Moment hierarchy for the spin-1/2 XXZ model on the triangle-decorated CdSO₄ net, J = (1, 1, 1, 1), Δ = 0.5

Spins 1/2 with Pauli matrices X, Y, Z sit on the infinite CdSO₄ net with an extra site joined to both ends of every bond. Its 3D cell has six sites (A1, A2, B1, B2, C1, C2), and A1(1,0,0) is A1 shifted by (1,0,0) cells. Each cell's twelve bonds form four symmetry classes:
class 1, J₁ = 1: A1–A1(1,0,0), A2–A2(0,1,0) (original bonds, making chains)
class 2, J₂ = 1: A1–B1, A1–B1(−1,0,0), A2–B2, A2–B2(0,1,0) (making chains)
class 3, J₃ = 1: A1–A2, A1–A2(0,0,−1) (original bonds, making chains)
class 4, J₄ = 1: A1–C1, A1–C2, A2–C1, A2–C2(0,0,1) (making chains)
H = Σ J (XᵢXⱼ + YᵢYⱼ + Δ ZᵢZⱼ) counts each bond once, with Δ = 0.5. Bound the ground-state energy per site, e.

Bounds and proved ranges are rounded outwards (lower ends down, upper ends up). Gaps and percentages come from the printed numbers.

Let t₁, t₂, t₃, t₄ be the means of ⟨XX + YY⟩ over each class and z₁, z₂, z₃, z₄ those of ⟨ZZ⟩ over each class. Then e = (1/3)t₁ + (2/3)t₂ + (1/3)t₃ + (2/3)t₄ + (1/6)z₁ + (1/3)z₂ + (1/6)z₃ + (1/3)z₄. Averaged over spin rotations about z, a bond has ⟨XX⟩ = ⟨YY⟩ = t/2. One bond splits into blocks with ZZ = −1 and 1, with levels −2.5, 1.5, 0.5. Term by term, e ≥ −2 × 2.5 = −5.0000.

Any state bounds e from above. These repeat a unit along the given cell vectors, perhaps with commuting or disjoint gates on top, so that interval arithmetic can evaluate them on the infinite lattice.
optimized unit | repeated by | e ≤
twelve unentangled spins | (1,1,0) (1,−1,0) (0,0,1) | −1 + 10⁻⁶
twelve spins with 24 commuting gates exp(−iθSᶻSᶻ), one a bond, in local axes | (1,1,0) (1,−1,0) (0,0,1) | −1.2984
one 12-site cluster | (1,1,0) (1,0,−1) (1,−1,0) | −1.2706
one 12-site cluster joined by three 4-site gates | (1,1,0) (1,0,−1) (1,−1,0) | −1.3452

The matrix ⟨P†Q⟩ over any list of operators is positive semidefinite in every state. A ground state averaged over symmetries keeps its energy, so entries can be equated under translations and 16 point operations, and many vanish or coincide by spin symmetries and time reversal. Optimizing over the remaining entries, or moments, is a semidefinite program, whose dual certificate is verified in interval arithmetic. Lists are centred on A1, B1 and C1, with 1 included, and reach is the sum of an operator's sites' distances from the centre, in bonds. For example, with A1, A1(1,0,0), B1, A2 as sites 0 to 3, the matrix's real part includes
P \ Q | X₀ | X₁ | X₂ | iZ₀Y₂ | iZ₀Y₃
X₀ | 1 | (1/2)t₁ | (1/2)t₂ | (1/2)t₂ | (1/2)t₃
X₁ | (1/2)t₁ | 1 | (1/2)t₂ | 0 | 0
X₂ | (1/2)t₂ | (1/2)t₂ | 1 | −z₂ | 0
iZ₀Y₂ | (1/2)t₂ | 0 | −z₂ | 1 | ⟨Y₂Y₃⟩
iZ₀Y₃ | (1/2)t₃ | 0 | 0 | ⟨Y₂Y₃⟩ | 1

rung | operators added (how many at each centre) | moments | e ≥ | relative gap to −1.3452 | seconds
1 | X, Y, Z to reach 1 (27+9+9); H's own bond strings to reach 1 (24+6+6) | 28 | −1.6648 | 24% | <0.1
2 | X, Y, Z to reach 3 (297+153+153); H's own bond strings to reach 4 (144+63+63) | 1268 | −1.6274 | 21% | 1
3 | other Pauli strings on bonds to reach 2 (72+18+18) | 1332 | −1.5749 | 17% | 2
4 | X, Y, Z to reach 4 (723+435+429); H's own bond strings to reach 5 (360+171+171); other Pauli strings on bonds to reach 4 (288+126+126) | 4340 | −1.5735 | 17% | 38

Starting from rung 3's −1.5749, each group of operators is either dropped or extended by one shell, and the extensions' gains were used to choose rung 4:
operators | e ≥ if dropped | next reach (how many) | moments | e ≥ if extended
X, Y, Z | −1.6274 | 4 (723+435+429) | 1966 | −1.5737
H's own bond strings | −1.5842 | 5 (360+171+171) | 2837 | −1.5749
other Pauli strings on bonds | −1.6274 | 3 (216+90+90) | 1854 | −1.5739
Of the extensions that were run, that of X, Y, Z gains most, 0.0012 or 0.52% of that rung's gap.

Rung 4 raises the −5.0000 found by hand to −1.5735, with a separate certificate that isn't printed. So −1.5735 ≤ e ≤ −1.3452, which is 0.3452 to 0.5735 below the unentangled state's −1. Minimizing and maximizing a mean under rung 3 and e ≤ −1.3452 bounds it too.
symmetry-averaged mean | rung 4, uncertified | best trial state | proved range
t₁ | −0.174 | 0.255 | −1.165 to 0.878
t₂ | −0.878 | −0.961 | −1.285 to −0.161
t₃ | −0.174 | 0.257 | not run
t₄ | −0.878 | −0.967 | not run
z₁ | −0.066 | 0.075 | not run
z₂ | −0.397 | −0.382 | not run
z₃ | −0.066 | 0.065 | not run
z₄ | −0.397 | −0.381 | −0.738 to 0.090
XX on A1–B2 (2 steps) | −0.015 | not run | −0.632 to 0.674
XX on A1–C1(1,0,0) (2 steps) | −0.015 | not run | −0.634 to 0.676
XX on A1–A1(0,1,0) (3 steps) | 0.026 | not run | −0.738 to 0.736
XX on A1–C1(0,1,0) (3 steps) | −0.102 | not run | not run
XX on A1–B1(0,1,0) (4 steps) | −0.088 | not run | not run

At other values of Δ, rung 3 and a state with commuting gates, its repeating unit and angles chosen afresh for each row, give these bounds, beside some of the rung's uncertified means:
Δ | e ≥ | e ≤ | relative gap | z₁ | z₂ | z₃ | z₄ | XX on A1–B2
−0.1 | −1.2300 | −1.0408 | 18% | −0.07 | −0.40 | −0.07 | −0.40 | −0.01
0.1 | −1.3449 | −1.0879 | 24% | −0.07 | −0.40 | −0.07 | −0.40 | −0.01
0.3 | −1.4599 | −1.2260 | 19% | −0.07 | −0.39 | −0.07 | −0.39 | −0.01
0.7 | −1.6898 | −1.3709 | 23% | −0.08 | −0.39 | −0.08 | −0.39 | −0.01
0.9 | −1.8064 | −1.4434 | 25% | −0.08 | −0.41 | −0.08 | −0.41 | −0.01
1.3 | −2.0626 | −1.6531 | 25% | −0.10 | −0.45 | −0.10 | −0.45 | −0.01